A wire network of eight cells at flux 1/3 per square

· · 1 2 2
3 1 1 2 ·
4 5 6 7 ·
8 · · · ·

Equal digits mark the unit squares of one cell, and thin wires follow the cells' outlines. With f = 1/3 flux quanta per square, bound the lowest eigenvalue λ of (−i d/ds − a)², where a is the vector potential along a wire and junctions are Kirchhoff. In a superconductor, λ sets the Little–Parks shift of Tc.

Bounds are rounded outwards (lower ones down, upper ones up). Percentages come from the printed bounds.

From the picture's lower left corner, the junctions are at A(3, 4), B(1, 3), C(0, 2), D(1, 2), E(2, 2), F(3, 2), G(4, 2), H(0, 1), I(1, 1), J(2, 1), K(3, 1). A ring of length P whose flux is δ from an integer costs at least (2πδ/P)². Share out each wire's kinetic energy among rings:

cells enclosed | wires | P | flux | level | share | share×level ≥
4 | CD CH DI HI | 4 | 1/3 | π²/36 | 1/2 | 0.1370
8 | HI HI′ | 4 | 1/3 | π²/36 | 1/2 | 0.1370
1, 3 | AB AF BC CD DE EF | 10 | 4/3 | π²/225 | 1/2 | 0.0219
2, 7 | AF AG FK GK | 10 | 4/3 | π²/225 | 1/2 | 0.0219
6, 7 | EF EJ FG GK JK | 6 | 2/3 | π²/81 | 1/2 | 0.0609
1, 2, 5, 6 | AB AG BD DI FG FK IJ JK | 14 | 8/3 | π²/441 | 1/2 | 0.0111
3, 4, 5, 8 | BC BD CH DE EJ HI′ IJ | 10 | 4/3 | π²/225 | 1/2 | 0.0219

No wire's shares may exceed 1 in all, and each wire collects share×level from every ring through it. The phase θ is for later.

wire | cells beside it | ℓ | θ = 2πf∫x dy | share used | cost per probability
AB | 1 | 3 | −4π/3 | 1 | 0.0219 + 0.0111 = 0.0330
AF | 1, 2 | 2 | −4π | 1 | 0.0219 + 0.0219 = 0.0438
AG | 2 | 5 | −6π | 1 | 0.0219 + 0.0111 = 0.0330
BC | 3 | 2 | 0 | 1 | 0.0219 + 0.0219 = 0.0438
BD | 1, 3 | 1 | −2π/3 | 1 | 0.0111 + 0.0219 = 0.0330
CD | 3, 4 | 1 | 0 | 1 | 0.1370 + 0.0219 = 0.1589
CH | 4 | 1 | 0 | 1 | 0.1370 + 0.0219 = 0.1589
DE | 1, 5 | 1 | 0 | 1 | 0.0219 + 0.0219 = 0.0438
DI | 4, 5 | 1 | −2π/3 | 1 | 0.1370 + 0.0111 = 0.1481
EF | 1, 6 | 1 | 0 | 1 | 0.0219 + 0.0609 = 0.0828
EJ | 5, 6 | 1 | −4π/3 | 1 | 0.0609 + 0.0219 = 0.0828
FG | 2, 7 | 1 | 0 | 1 | 0.0609 + 0.0111 = 0.0720
FK | 6, 7 | 1 | −2π | 1 | 0.0219 + 0.0111 = 0.0330
GK | 7 | 2 | −8π/3 | 1 | 0.0219 + 0.0609 = 0.0828
HI | 4, 8 | 1 | 0 | 1 | 0.1370 + 0.1370 = 0.2740
HI′ | 8 | 3 | 2π/3 | 1 | 0.1370 + 0.0219 = 0.1589
IJ | 5 | 1 | 0 | 1 | 0.0111 + 0.0219 = 0.0330
JK | 6 | 1 | 0 | 1 | 0.0609 + 0.0111 = 0.0720

The cheapest wire bounds the whole, so λ ≥ 0.0330, set by AB, AG, BD, FK and IJ. From above, London's trial state has constant modulus. If its phase winds (1, 1, 0, 1, 0, 0, 0, 0) times around the cells, its loop currents 2πj obey Kirchhoff's equations, with lengths as resistances and winding − flux as the source:

8j₁ − 2j₂ − j₃ − j₅ − j₆ = 1 − 1
−2j₁ + 8j₂ − j₇ = 1 − 1
−j₁ + 4j₃ − j₄ = −1/3
−j₃ + 4j₄ − j₅ − j₈ = 1 − 1/3
−j₁ − j₄ + 4j₅ − j₆ = −1/3
−j₁ − j₅ + 4j₆ − j₇ = −1/3
−j₂ − j₆ + 4j₇ = −1/3
−j₄ + 4j₈ = −1/3

Thus j ≈ (−0.0482, −0.0282, −0.0681, 0.1089, −0.1067, −0.1543, −0.1289, −0.0561), and Σj×(right side) ≈ 0.2440. Times 4π², over the total length 29, this gives λ ≤ 0.3322. The windings (1, 1, 0, 1, 0, 1, 0, 0) give the next-lowest value, 0.3365.

Solving on each wire gives an exact count. The levels below k² number Σ⌊kℓ/π⌋ plus the negative pivots of the Hermitian matrix with diagonal Σ cot kℓ and off-diagonals −Σexp(iθ)/sin kℓ.

Here every kℓ is below π, so only the pivots count.

k | pivots, A to K | count
0.3316 | 1.84, 4.06, 6.44, 8.18, 7.56, 6.69, 0.675, 4.51, 6.50, 4.63, 0.0092 | 0
0.3317 | 1.84, 4.06, 6.44, 8.18, 7.56, 6.68, 0.671, 4.50, 6.49, 4.61, −0.043 | 1

The count gives 0.109958 ≤ λ ≤ 0.110025. The rings reach 30% of that upper bound, and London's exceeds it by 202%.

The three methods at this and other fields:

flux f | rings' bound, best shares | λ | London's bound | windings
1/16 | 0.0234 | 0.0433 to 0.0434 | 0.0455 | (0, 0, 0, 0, 0, 0, 0, 0)
1/8 | 0.0570 | 0.103 to 0.104 | 0.114 | (1, 0, 0, 0, 0, 0, 0, 0)
3/16 | 0.0718 | 0.138 to 0.139 | 0.171 | (1, 1, 0, 0, 0, 0, 0, 0)
1/4 | 0.0581 | 0.113 to 0.114 | 0.236 | (1, 1, 0, 0, 0, 0, 0, 0)
1/3 | 0.0331 | 0.109958 to 0.110025 | 0.333 | (1, 1, 0, 1, 0, 0, 0, 0)
3/8 | 0.0642 | 0.122 to 0.123 | 0.336 | (1, 1, 0, 1, 0, 1, 0, 0)
1/2 | 0.102 | 0.157 to 0.158 | 0.447 | (2, 1, 0, 1, 0, 1, 0, 0)